# Turning a rounded numerical certificate into a proof: one Si–O σ bond and one lone pair of silanol

Silanol (H₄OSi, SMILES O[SiH3]). Bond lengths in Å: O–Si 1.63. We keep 4 electrons in 3 localized RHF/cc-pVDZ orbitals, and freeze the other 22. Filled in the mean field: 1 = sp(O), 2 = σ(O–Si). Empty: 3 = σ*(O–Si).

H = Σ h_pq E_pq + ½ Σ (pq|rs) (E_pq E_rs − δ_qr E_ps), where E_pq = a†_p↑ a_q↑ + a†_p↓ a_q↓. It is defined by these rounded integrals, in millihartree, with h_pq = h_qp and (pq|rs) = (qp|rs) = (rs|pq). Any others are zero.
h11 = −2694, h22 = −3000, h33 = −1283, h12 = −278, h13 = −15, h23 = −410
(11|11) = 839, (11|22) = 614, (11|33) = 387, (22|22) = 843, (22|33) = 489, (33|33) = 394
(12|12) = 46, (13|13) = 17, (23|23) = 97
(11|12) = 53, (11|13) = −10, (11|23) = 135, (22|12) = 15, (22|13) = 19, (22|23) = 152, (33|12) = 4, (33|13) = 16, (33|23) = 37
(12|13) = 13, (12|23) = 14, (13|23) = −4

Proved bounds are rounded outwards, and the gaps between them come from the printed numbers. Means, estimates and other approximate numbers below are rounded one at a time, so a list of them can miss its exact total in the last digit, and one that shows as zero may just be small.

Let E be the lowest energy of 4 electrons with total spin 0. A numerical solver can find a sum of squares that nearly equals H − L, but its output is inexact, so it proves nothing as it stands. The aim is to repair it while giving up as little of L as possible. We keep very few digits here, so that the cost of each step shows.

## A trial state

H is small enough to diagonalize numerically, so we use the ground state and its energy to choose a short trial state, allowing up to nine configurations and 30 determinants in all. For an upper bound, mix these configurations, where |↑↓2⟩ means a†_1↑ a†_2↓ a†_3↑ a†_3↓ acting on the vacuum, and so on:
φ1 = |220⟩
φ2 = |202⟩
φ3 = |↑↓2⟩ − |↓↑2⟩
The determinant |220⟩ has the energy −2·2694 − 2·3000 + 839 + 843 + 4·614 − 2·46 = −7342. By the Slater–Condon rules, the lower triangle of ⟨φi|H + 7342|φj⟩ is
φ1: 0
φ2: 97, 2135
φ3: 8, −426, 3548
Take ψ = 100 φ1 − 5 φ2 − φ3. Then ⟨ψ|H + 7342|ψ⟩ = −45937 and ⟨ψ|ψ⟩ = 10027, so E ≤ −7342 − 45937/10027 ≤ −7346.5.

## The solver's answer

Let e_pqrs = E_pq E_rs − δ_qr E_ps, n_p = E_pp and T_pq = E_pq + E_qp, with numbers in place of subscripts, as in e1123, let N count the electrons, and let S² be the square of their total spin. P_pp = a_p↓ a_p↑ and P_pq = a_q↓ a_p↑ + a_p↓ a_q↑ remove singlet pairs. R_pq = (√2 a_q↑ a_p↑, a_q↓ a_p↑ + a_q↑ a_p↓, √2 a_q↓ a_p↓) removes a triplet pair. S_pq = ½ a_p† σ a_q, with σ the Pauli matrices, is a spin vector. Products of vectors are summed over their components. We give the solver a small penalty, refined over three runs, that favours using fewer operators. Here we let the solver use only one-electron operators and the adjoints of the P and R. The solver says that H − L ≈ Σ G_XY X†Y + Z, with L = −7346.9, where
Z = (N − 4)(−1573 + 150 n1 + 595 n2 + 314 n3 + 70 T12 + 21 T13 + 100 T23) + 158 S²
vanishes on the states in question. G should be positive semidefinite, which would make the first part a sum of squares. It has these blocks, shown by their lower triangles.

Block 1:
P11†: 772
P22†: 105, 14
P33†: 14, 2, 0
P12†: −7, −1, 0, 0
P13†: −30, −4, −1, 0, 1
P23†: 15, 2, 0, 0, −1, 0

Block 2:
R12†: 0
R13†: 1, 8
R23†: 2, 17, 37

Block 3:
n1: 2
E12: −18, 220
E13: −2, 6, 185
E21: 2, −28, −2, 4
n2: −2, 18, 1, −2, 2
E23: 23, −39, 42, 7, −21, 473
E31: 0, 1, 2, 0, 0, −4, 0
E32: 1, −1, 0, 0, −1, 22, 0, 1
n3: 1, −27, 3, 3, −1, −19, 0, −1, 5

Block 4:
S11: 1
S12: −6, 100
S13: −1, −16, 19
S21: 0, 2, 2, 0
S22: −5, 92, −19, 1, 86
S23: −7, −75, 120, 11, −100, 757
S31: 0, −1, 1, 0, −1, 6, 0
S32: 0, 3, −5, 0, 4, −34, 0, 2
S33: −1, −4, 10, 1, −6, 61, 0, −3, 5

## What is wrong with it

First, the identity isn't exact. To find the error ε = H − L − Z − Σ G X†Y, put everything in normal order, using
P_pr†P_qs = e_pqrs + e_psrq, halved for each P with two equal indices
R_pr†R_qs = e_pqrs − e_psrq
E_qp†E_rs = e_pqrs + δ_qr E_ps
S_qp†S_rs = ¾ δ_qr E_ps − ¼ e_pqrs − ½ e_psrq
The adjoints of P and R give the same two-electron terms, along with one-electron terms and constants from their commutators. An operator and its adjoint have the same mean in a real state, so we count them together. For example, here are a few coefficients in H, less those in Z and in each block that has them:
e1113: −20 − 42 + 60 + 4 − 1.5 = 0.5
e1123: 270 − 200 − 2 − 48 − 19.5 = 0.5
e1331: 17 + 158 − 1 + 8 − 185 + 3.75 = 0.75
e2222: 421.5 − 476.5 − 7 − 2 + 64.5 = 0.5
e2332: 97 + 158 + 37 − 474 + 183.75 = 1.75
Altogether,
ε = −3.1 + 0.75 E11 − 4.5 E12 − 3 E13 + 0.5 E22 + 0.5 E23 + 0.75 E33 + 0.75 e1111 + 3 e1112 + 0.5 e1113 − 0.5 e1122 + 0.5 e1123 − 0.5 e1213 − 0.5 e1222 − e1223 + e1231 + 1.5 e1232 + 2.5 e1233 + 0.5 e1313 + 2 e1322 + 1.5 e1323 + 0.75 e1331 + e1332 + e1333 + 0.5 e2222 + 0.5 e2233 + 1.75 e2332 + e2333 + 0.25 e3333

Second, an optimal G has eigenvalues at zero, and rounding pushes some of them below it. The blocks' lowest eigenvalues, rounded down and checked exactly, are −1.01, −0.13, −1.04 and −0.92.

## The crudest repair

The mean of each E is at most 2 in size, and that of each e at most 4. Adding up the sizes of the coefficients gives ε ≥ −3.1 − 2·10 − 4·23 = −115.1. A block whose lowest eigenvalue is −η is at least −η Σ X†X, and each X†X is at most its largest eigenvalue:
block 1: Σ X†X ≤ 1 + 1 + 1 + 2 + 2 + 2 = 9
block 2: Σ X†X ≤ 6 + 6 + 6 = 18
block 3: Σ X†X ≤ 4 + 2 + 2 + 2 + 4 + 2 + 2 + 2 + 4 = 24
block 4: Σ X†X ≤ 0.75 + 1.5 + 1.5 + 1.5 + 0.75 + 1.5 + 1.5 + 1.5 + 0.75 = 11.25
So E ≥ −7346.9 − 115.1 − 9·1.01 − 18·0.13 − 24·1.04 − 11.25·0.92 = −7508.74.

## Using the number of pairs

That allows every term of ε to be as bad as the limits of 2 and 4 permit, all at once, although its mean in ψ is only about −0.1. A better way is to treat ε like a Hamiltonian. For a fixed number of particles it is a constant plus a sum over pairs, with its one-particle part shared among each particle's partners. So it is at least that constant, plus the number of singlet pairs times the lowest singlet eigenvalue of that two-particle matrix, and the same for triplets. Here the electrons form 3 singlet and 3 triplet pairs, and the 2 holes 1 and 0. With the eigenvalues rounded down,
by electrons, ε ≥ −3.1 − 3·1.99 − 3·1.54 = −13.69
by holes, ε ≥ −1.1 − 3.23 = −4.33

The same method applies to the sum of the terms −η Σ X†X, whose mean in ψ is about −16.3. By electrons, it is at least −11.43 − 3·3.64 + 3·1.36 = −18.27. By holes, it is at least −12.48 − 4.78 = −17.26. So E ≥ −7346.9 − 4.33 − 17.26 = −7368.49.

## Letting the pair blocks absorb the errors

An error only matters in the directions where G is nearly zero. Elsewhere G can absorb it for nothing. The blocks of P and R are themselves a two-particle matrix for electrons, and those of their adjoints are one for holes. So add ε, and the terms −η Σ X†X of all the other blocks, to one of these before taking its lowest eigenvalues.
With blocks 1 and 2, by holes, the sum is at least −13.58 − 5.85 = −19.43.
So E ≥ −7346.9 − 19.43 = −7366.33.

## Raising only the cheap diagonal entries

Adding η to every diagonal entry of a block costs η times the mean of Σ X†X. It may be cheaper to raise only the entries that its negative directions need, and among those to prefer an X†X with a small mean in ψ.
In block 3 the means are about 4.00, 0.00, 0.00, 0.01, 3.99, 0.01, 1.99, 1.99 and 0.01. Adding 0.9 for n1, 6.9 for E12, 4.6 for E21, 0.7 for n2, 1.1 for E31 and 0.3 for E32 makes it positive.
In block 4 the means are about 0.00, 0.00, 0.00, 0.00, 0.00, 0.00, 1.50, 1.50 and 0.00. Adding 0.9 for S11, 1.3 for S13, 1.9 for S21, 1.3 for S22, 0.5 for S31, 0.2 for S32 and 0.9 for S33 makes it positive.
With these in place of the terms in η, the sum by holes is at least −7.5 − 22.11 = −29.61. So E ≥ −7346.9 − 29.61 = −7376.51.

## Writing out the squares instead

Another way to make a block positive is to write it as explicit squares. Complete the square on its largest diagonal entry, round the coefficients, and repeat until only rounding errors are left. Squares are positive however they are rounded, and what is left of the block joins ε.
block 3: 473|E23 + 0.05 n1 − 0.08 E12 + 0.09 E13 + 0.01 E21 − 0.04 n2 − 0.01 E31 + 0.05 E32 − 0.04 n3|² + 217|E12 − 0.07 n1 + 0.04 E13 − 0.13 E21 + 0.08 n2 − 0.13 n3|² + 181|E13 − 0.02 n1 − 0.01 E21 + 0.01 n2 + 0.01 E31 − 0.01 E32 + 0.03 n3|²
block 4: 757|S23 − 0.01 S11 − 0.1 S12 + 0.16 S13 + 0.01 S21 − 0.13 S22 + 0.01 S31 − 0.04 S32 + 0.08 S33|² + 92.4|S12 − 0.07 S11 − 0.04 S13 + 0.03 S21 + 0.89 S22 + 0.02 S33|²
With no terms in η, the sum by holes is then at least 4.4084 − 14.59 = −10.1816. So E ≥ −7346.9 − 10.1816 = −7357.0816.

## What each repair costs

| repair | loss from L, in millihartree |
| --- | --- |
| adding up the sizes | 162 |
| counting pairs | 21.6 |
| absorbing the errors | 19.4 |
| raising only the cheap entries | 29.6 |
| writing out the squares | 10.2 |

## Result

So, rounding outwards, −7357.1 ≤ E ≤ −7346.5 is proved for this Hamiltonian. The window is 10.6 millihartree wide. Diagonalizing in floating point gives E ≈ −7346.9, which isn't part of the proof.

# The same method for one Si–O σ bond and one lone pair of silanol with its O–Si bond stretched to 2.10 Å

Silanol (H₄OSi, SMILES O[SiH3]), with its O–Si bond stretched from 1.63 to 2.10 Å. We keep 4 electrons in 3 localized RHF/cc-pVDZ orbitals, and freeze the other 22. Filled in the mean field: 1 = sp(O), 2 = σ(O–Si). Empty: 3 = σ*(O–Si).

H = Σ h_pq E_pq + ½ Σ (pq|rs) (E_pq E_rs − δ_qr E_ps), where E_pq = a†_p↑ a_q↑ + a†_p↓ a_q↓. It is defined by these rounded integrals, in millihartree, with h_pq = h_qp and (pq|rs) = (qp|rs) = (rs|pq). Any others are zero.
h11 = −2719, h22 = −2509, h33 = −1290, h12 = −326, h13 = −28, h23 = −440
(11|11) = 878, (11|22) = 573, (11|33) = 369, (22|22) = 717, (22|33) = 438, (33|33) = 387
(12|12) = 39, (13|13) = 22, (23|23) = 106
(11|12) = 23, (11|13) = −14, (11|23) = 160, (22|12) = 49, (22|13) = 29, (22|23) = 145, (33|12) = 22, (33|13) = 19, (33|23) = 24
(12|13) = 25, (12|23) = 17, (13|23) = 2

Let E be the lowest energy of 4 electrons with total spin 0.

## A trial state

H is small enough to diagonalize numerically, so we use the ground state and its energy to choose a short trial state, allowing up to nine configurations and 30 determinants in all. For an upper bound, mix these configurations, where |↑↓2⟩ means a†_1↑ a†_2↓ a†_3↑ a†_3↓ acting on the vacuum, and so on:
φ1 = |220⟩
φ2 = |202⟩
φ3 = |↑↓2⟩ − |↓↑2⟩
φ4 = |022⟩
φ5 = |2↑↓⟩ − |2↓↑⟩
The determinant |220⟩ has the energy −2·2719 − 2·2509 + 878 + 717 + 4·573 − 2·39 = −6647. By the Slater–Condon rules, the lower triangle of ⟨φi|H + 6647|φj⟩ is
φ1: 0
φ2: 106, 1326
φ3: −4, −522, 2648
φ4: 22, 39, −470, 1693
φ5: 0, −242, 56, −50, 1310
Take ψ = 100 φ1 − 9 φ2 − 2 φ3 − 2 φ4 − 2 φ5. Then ⟨ψ|H + 6647|ψ⟩ = −97802 and ⟨ψ|ψ⟩ = 10101, so E ≤ −6647 − 97802/10101 ≤ −6656.6.

## The solver's answer

Here we let the solver use only one-electron operators and the adjoints of the P and R. The solver says that H − L ≈ Σ G_XY X†Y + Z, with L = −6656.9, where
Z = (N − 4)(−1538 + 258 n1 + 450 n2 + 258 n3 + 131 T12 + 25 T13 + 73 T23) + 71 S²
vanishes on the states in question. G should be positive semidefinite, which would make the first part a sum of squares. It has these blocks, shown by their lower triangles.

Block 1:
P11†: 457
P22†: 99, 21
P33†: 19, 4, 1
P12†: −70, −15, −3, 11
P13†: −33, −7, −1, 5, 2
P23†: 14, 3, 1, −2, −1, 0

Block 2:
n1: 6
E12: −31, 154
E13: −2, −6, 144
E21: 4, −21, −1, 3
n2: −5, 27, 1, −4, 5
E23: 37, −187, 36, 24, −32, 266
E31: −1, 4, 2, −1, 1, −5, 0
E32: 3, −15, 0, 2, −3, 22, 0, 2
n3: 0, −1, 4, 0, 0, 1, 0, 0, 0

Block 3:
S11: 2
S12: 15, 188
S13: 4, −77, 233
S21: 1, 12, −8, 1
S22: 10, 113, −20, 7, 72
S23: −15, −280, 243, −20, −152, 499
S31: 0, −4, 1, 0, −2, 5, 0
S32: 1, 23, −18, 2, 13, −39, 0, 3
S33: −5, −53, 11, −3, −34, 72, 1, −6, 16

## What is wrong with it

First, the identity isn't exact.
For example, here are a few coefficients in H, less those in Z and in each block that has them:
e1112: 46 − 262 + 140 + 54 + 24 = 2
e1122: 573 − 672.5 − 11 + 10 + 99.5 = −1
e1221: 39 + 71 − 11 − 157 + 57.25 = −0.75
e1233: 44 − 262 + 2 + 2 + 215 = 1
e2333: 48 − 146 − 2 − 2 + 99 = −3
Altogether,
ε = −0.1 − 1.5 E11 − E12 + 0.5 E13 − 0.5 E22 + 4.5 E23 + 0.75 E33 + 1.25 e1111 + 2 e1112 − e1122 + 0.5 e1133 − 2 e1213 − 0.75 e1221 − 0.5 e1223 + 1.5 e1231 + e1232 + e1233 + 0.5 e1313 + 0.5 e1323 + 0.25 e1331 − 0.5 e1332 + 0.25 e2222 − 0.5 e2223 − 0.5 e2233 − 0.5 e2323 + 0.5 e2332 − 3 e2333 + 0.25 e3333

Second, an optimal G has eigenvalues at zero, and rounding pushes some of them below it. The blocks' lowest eigenvalues, rounded down and checked exactly, are −0.78, −0.99 and −1.21.

## The crudest repair

Adding up the sizes of the coefficients gives ε ≥ −0.1 − 2·8.75 − 4·18.75 = −92.6. A block whose lowest eigenvalue is −η is at least −η Σ X†X, and each X†X is at most its largest eigenvalue:
block 1: Σ X†X ≤ 1 + 1 + 1 + 2 + 2 + 2 = 9
block 2: Σ X†X ≤ 4 + 2 + 2 + 2 + 4 + 2 + 2 + 2 + 4 = 24
block 3: Σ X†X ≤ 0.75 + 1.5 + 1.5 + 1.5 + 0.75 + 1.5 + 1.5 + 1.5 + 0.75 = 11.25
So E ≥ −6656.9 − 92.6 − 9·0.78 − 24·0.99 − 11.25·1.21 = −6793.8925.

## Using the number of pairs

That allows every term of ε to be as bad as the limits of 2 and 4 permit, all at once, although its mean in ψ is only about −3.5. A better way is to treat ε like a Hamiltonian. Here the electrons form 3 singlet and 3 triplet pairs, and the 2 holes 1 and 0. With the eigenvalues rounded down,
by electrons, ε ≥ −0.1 − 3·3.37 − 3·1.4 = −14.41
by holes, ε ≥ −3.1 − 2.48 = −5.58

The same method applies to the sum of the terms −η Σ X†X, whose mean in ψ is about −16.3. By electrons, it is at least −7.02 − 3·3.96 + 3·0.35 = −17.85. By holes, it is at least −11.88 − 5.19 = −17.07. So E ≥ −6656.9 − 5.58 − 17.07 = −6679.55.

## Letting the pair blocks absorb the errors

The blocks of P and R are themselves a two-particle matrix for electrons, and those of their adjoints are one for holes. So add ε, and the terms −η Σ X†X of all the other blocks, to one of these before taking its lowest eigenvalues.
With block 1, by holes, the sum is at least −14.98 − 5.94 = −20.92.
So E ≥ −6656.9 − 20.92 = −6677.82.

## Raising only the cheap diagonal entries

In block 2 the means are about 4.00, 0.00, 0.00, 0.02, 3.96, 0.02, 1.98, 1.98 and 0.04. Adding 0.1 for n1, 20.8 for E12, 1.5 for E21, 0.1 for n2, 1.2 for E31, 0.7 for E32 and 0.7 for n3 makes it positive.
In block 3 the means are about 0.00, 0.00, 0.00, 0.01, 0.00, 0.01, 1.49, 1.49 and 0.00. Adding 2.8 for S11, 3.9 for S12, 0.9 for S21, 1.1 for S22, 0.5 for S23, 0.6 for S31, 1.1 for S32 and 0.1 for S33 makes it positive.
With these in place of the terms in η, the sum by holes is at least −6.7 − 46.78 = −53.48. So E ≥ −6656.9 − 53.48 = −6710.38.

## Writing out the squares instead

block 2: 266|E23 + 0.14 n1 − 0.7 E12 + 0.14 E13 + 0.09 E21 − 0.12 n2 − 0.02 E31 + 0.08 E32|² + 139|E13 − 0.05 n1 + 0.14 E12 − 0.03 E21 + 0.04 n2 + 0.02 E31 − 0.02 E32 + 0.03 n3|² + 20.9|E12 − 0.19 n1 − 0.17 E21 + 0.19 n2 − 0.01 E31 + 0.01 E32 − 0.08 n3|²
block 3: 499|S23 − 0.03 S11 − 0.56 S12 + 0.49 S13 − 0.04 S21 − 0.3 S22 + 0.01 S31 − 0.08 S32 + 0.14 S33|² + 113|S13 + 0.1 S11 + 0.53 S12 + 0.02 S21 + 0.47 S22 − 0.01 S31 + 0.01 S32 − 0.21 S33|² + 2.13|S22 + 0.09 S11 + 0.48 S12 − 0.02 S21 + 0.01 S31 + 0.23 S32 − 0.89 S33|²
With no terms in η, the sum by holes is then at least −0.28304 − 7.93 = −8.21304. So E ≥ −6656.9 − 8.21304 = −6665.11304.

## What each repair costs

| repair | loss from L, in millihartree |
| --- | --- |
| adding up the sizes | 137 |
| counting pairs | 22.6 |
| absorbing the errors | 20.9 |
| raising only the cheap entries | 53.5 |
| writing out the squares | 8.21 |

## Result

So, rounding outwards, −6665.2 ≤ E ≤ −6656.6 is proved for this Hamiltonian. The window is 8.6 millihartree wide. Diagonalizing in floating point gives E ≈ −6656.9, which isn't part of the proof.

# The same method for one Si–O σ bond and one lone pair of silanol with its O–Si bond stretched to 3.35 Å

Silanol (H₄OSi, SMILES O[SiH3]), with its O–Si bond stretched from 1.63 to 3.35 Å. We keep 4 electrons in 3 localized RHF/cc-pVDZ orbitals, and freeze the other 22. Filled in the mean field: 1 = sp(O), 2 = σ(O–Si). Empty: 3 = σ*(O–Si).

H = Σ h_pq E_pq + ½ Σ (pq|rs) (E_pq E_rs − δ_qr E_ps), where E_pq = a†_p↑ a_q↑ + a†_p↓ a_q↓. It is defined by these rounded integrals, in millihartree, with h_pq = h_qp and (pq|rs) = (qp|rs) = (rs|pq). Any others are zero.
h11 = −2726, h22 = −1851, h33 = −1117, h12 = −110, h13 = −23, h23 = −533
(11|11) = 873, (11|22) = 556, (11|33) = 319, (22|22) = 498, (22|33) = 326, (33|33) = 339
(12|12) = 76, (13|13) = 31, (23|23) = 130
(11|12) = −12, (11|13) = −5, (11|23) = 219, (22|12) = 28, (22|13) = 15, (22|23) = 143, (33|12) = 14, (33|13) = 11, (33|23) = 1
(12|13) = 48, (12|23) = 3

Let E be the lowest energy of 4 electrons with total spin 0.

## A trial state

H is small enough to diagonalize numerically, so we use the ground state and its energy to choose a short trial state, allowing up to nine configurations and 30 determinants in all. For an upper bound, mix these configurations, where |2↑↓⟩ means a†_1↑ a†_1↓ a†_2↑ a†_3↓ acting on the vacuum, and so on:
φ1 = |220⟩
φ2 = |202⟩
φ3 = |2↑↓⟩ − |2↓↑⟩
φ4 = |↑↓2⟩ − |↓↑2⟩
φ5 = |↑2↓⟩ − |↓2↑⟩
The determinant |220⟩ has the energy −2·2726 − 2·1851 + 873 + 498 + 4·556 − 2·76 = −5711. By the Slater–Condon rules, the lower triangle of ⟨φi|H + 5711|φj⟩ is
φ1: 0
φ2: 130, 451
φ3: 0, −284, 526
φ4: 0, −188, 16, 2000
φ5: −2, −6, 160, 532, 1144
Take ψ = 50 φ1 − 19 φ2 − 9 φ3 − 2 φ4 + 2 φ5. Then ⟨ψ|H + 5711|ψ⟩ = −149807 and ⟨ψ|ψ⟩ = 3039, so E ≤ −5711 − 149807/3039 ≤ −5760.2.

## The solver's answer

Here we let the solver use only one-electron operators and the adjoints of the P and R. The solver says that H − L ≈ Σ G_XY X†Y + Z, with L = −5760.6, where
Z = (N − 4)(−1227 + 401 n1 + 147 n2 + 166 n3 + 15 T12 + 5 T13 + 44 T23) − 7 S²
vanishes on the states in question. G should be positive semidefinite, which would make the first part a sum of squares. It has these blocks, shown by their lower triangles.

Block 1:
P11†: 44
P22†: 94, 201
P33†: 21, 45, 10
P12†: 3, 7, 2, 0
P13†: 9, 20, 4, 1, 2
P23†: 43, 91, 20, 3, 9, 41

Block 2:
R12†: 62
R13†: 37, 23
R23†: 5, 3, 0

Block 3:
n1: 9
E12: −33, 156
E13: −14, 29, 172
E21: 1, −7, −2, 0
n2: −4, 21, 8, −1, 3
E23: 20, −59, 7, 2, −6, 81
E31: −1, 3, 2, 0, 0, −3, 0
E32: 8, −21, −5, 1, −2, 29, −1, 11
n3: −8, 24, 13, −1, 3, −27, 1, −10, 11

Block 4:
S11: 1
S12: −1, 96
S13: 6, −217, 523
S21: 0, 3, −7, 0
S22: 1, 18, −29, 0, 8
S23: −5, −55, 83, −1, −27, 85
S31: 0, 1, −4, 0, 0, 1, 0
S32: 1, 9, −9, 0, 6, −18, 0, 4
S33: −3, −19, 17, 0, −13, 43, 1, −10, 24

## What is wrong with it

First, the identity isn't exact.
For example, here are a few coefficients in H, less those in Z and in each block that has them:
e1123: 438 − 88 − 2 − 74 − 56 − 219 = −1
e1133: 319 − 570.5 − 2 − 23 + 16 + 260 = −0.5
e1233: 28 − 30 − 18 − 6 − 46 + 73.5 = 1.5
e1322: 30 − 10 − 6 + 10 − 16 − 6.5 = 1.5
e1331: 31 − 7 − 2 + 23 − 172 + 127.75 = 0.75
Altogether,
ε = 1.6 + 0.5 E11 − 2.5 E12 − E13 − 0.75 E22 − E23 − 2.75 E33 + 2.5 e1112 + e1113 − e1122 − e1123 − 0.5 e1133 + 0.5 e1212 − e1213 − e1222 + 3 e1223 − 2.5 e1231 − 0.5 e1232 + 1.5 e1233 + 1.5 e1322 + 0.75 e1331 − 1.5 e1332 + 3 e1333 − 0.75 e2222 + 0.5 e2223 + 0.5 e2233 − 0.75 e2332 − 2.5 e2333 + 0.25 e3333

Second, an optimal G has eigenvalues at zero, and rounding pushes some of them below it. The blocks' lowest eigenvalues, rounded down and checked exactly, are −0.92, −0.41, −0.71 and −1.14.

## The crudest repair

Adding up the sizes of the coefficients gives ε ≥ 1.6 − 2·8.5 − 4·28 = −127.4. A block whose lowest eigenvalue is −η is at least −η Σ X†X, and each X†X is at most its largest eigenvalue:
block 1: Σ X†X ≤ 1 + 1 + 1 + 2 + 2 + 2 = 9
block 2: Σ X†X ≤ 6 + 6 + 6 = 18
block 3: Σ X†X ≤ 4 + 2 + 2 + 2 + 4 + 2 + 2 + 2 + 4 = 24
block 4: Σ X†X ≤ 0.75 + 1.5 + 1.5 + 1.5 + 0.75 + 1.5 + 1.5 + 1.5 + 0.75 = 11.25
So E ≥ −5760.6 − 127.4 − 9·0.92 − 18·0.41 − 24·0.71 − 11.25·1.14 = −5933.525.

## Using the number of pairs

That allows every term of ε to be as bad as the limits of 2 and 4 permit, all at once, although its mean in ψ is only about −4.8. A better way is to treat ε like a Hamiltonian. Here the electrons form 3 singlet and 3 triplet pairs, and the 2 holes 1 and 0. With the eigenvalues rounded down,
by electrons, ε ≥ 1.6 − 3·5.46 − 3·2.5 = −22.28
by holes, ε ≥ −9.4 − 0.14 = −9.54

The same method applies to the sum of the terms −η Σ X†X, whose mean in ψ is about −12.9. By electrons, it is at least −15.66 − 3·1.2 + 3·1.52 = −14.7. By holes, it is at least −8.52 − 5.26 = −13.78. So E ≥ −5760.6 − 9.54 − 13.78 = −5783.92.

## Letting the pair blocks absorb the errors

The blocks of P and R are themselves a two-particle matrix for electrons, and those of their adjoints are one for holes. So add ε, and the terms −η Σ X†X of all the other blocks, to one of these before taking its lowest eigenvalues.
With blocks 1 and 2, by holes, the sum is at least −17.92 − 3.35 = −21.27.
So E ≥ −5760.6 − 21.27 = −5781.87.

## Raising only the cheap diagonal entries

In block 3 the means are about 3.98, 0.01, 0.01, 0.30, 3.36, 0.35, 1.70, 1.75 and 0.54. Adding 5.3 for E12, 1.5 for E21, 0.4 for n2, 0.9 for E23, 0.9 for E31 and 0.4 for E32 makes it positive.
In block 4 the means are about 0.00, 0.00, 0.00, 0.22, 0.04, 0.18, 1.27, 1.24 and 0.04. Adding 0.3 for S11, 1.7 for S12, 0.4 for S21, 1.9 for S22, 0.6 for S31, 0.8 for S32 and 1.1 for S33 makes it positive.
With these in place of the terms in η, the sum by holes is at least −11 − 11.33 = −22.33. So E ≥ −5760.6 − 22.33 = −5782.93.

## Writing out the squares instead

block 3: 172|E13 − 0.08 n1 + 0.17 E12 − 0.01 E21 + 0.05 n2 + 0.04 E23 + 0.01 E31 − 0.03 E32 + 0.08 n3|² + 151|E12 − 0.2 n1 − 0.04 E21 + 0.13 n2 − 0.4 E23 + 0.02 E31 − 0.13 E32 + 0.14 n3|² + 56.6|E23 + 0.15 n1 − 0.01 E21 + 0.03 n2 − 0.03 E31 + 0.38 E32 − 0.34 n3|²
block 4: 523|S13 + 0.01 S11 − 0.41 S12 − 0.01 S21 − 0.06 S22 + 0.16 S23 − 0.01 S31 − 0.02 S32 + 0.03 S33|² + 71.6|S23 − 0.08 S11 − 0.29 S12 − 0.31 S22 + 0.03 S31 − 0.23 S32 + 0.57 S33|² + 2.06|S12 − 0.25 S11 + 0.41 S21 − 0.63 S22 − 0.25 S31 − 0.03 S32 − 0.35 S33|²
With no terms in η, the sum by holes is then at least 0.12456 − 5.99 = −5.86544. So E ≥ −5760.6 − 5.86544 = −5766.46544.

## What each repair costs

| repair | loss from L, in millihartree |
| --- | --- |
| adding up the sizes | 173 |
| counting pairs | 23.3 |
| absorbing the errors | 21.3 |
| raising only the cheap entries | 22.3 |
| writing out the squares | 5.87 |

## Result

So, rounding outwards, −5766.5 ≤ E ≤ −5760.2 is proved for this Hamiltonian. The window is 6.3 millihartree wide. Diagonalizing in floating point gives E ≈ −5760.6, which isn't part of the proof.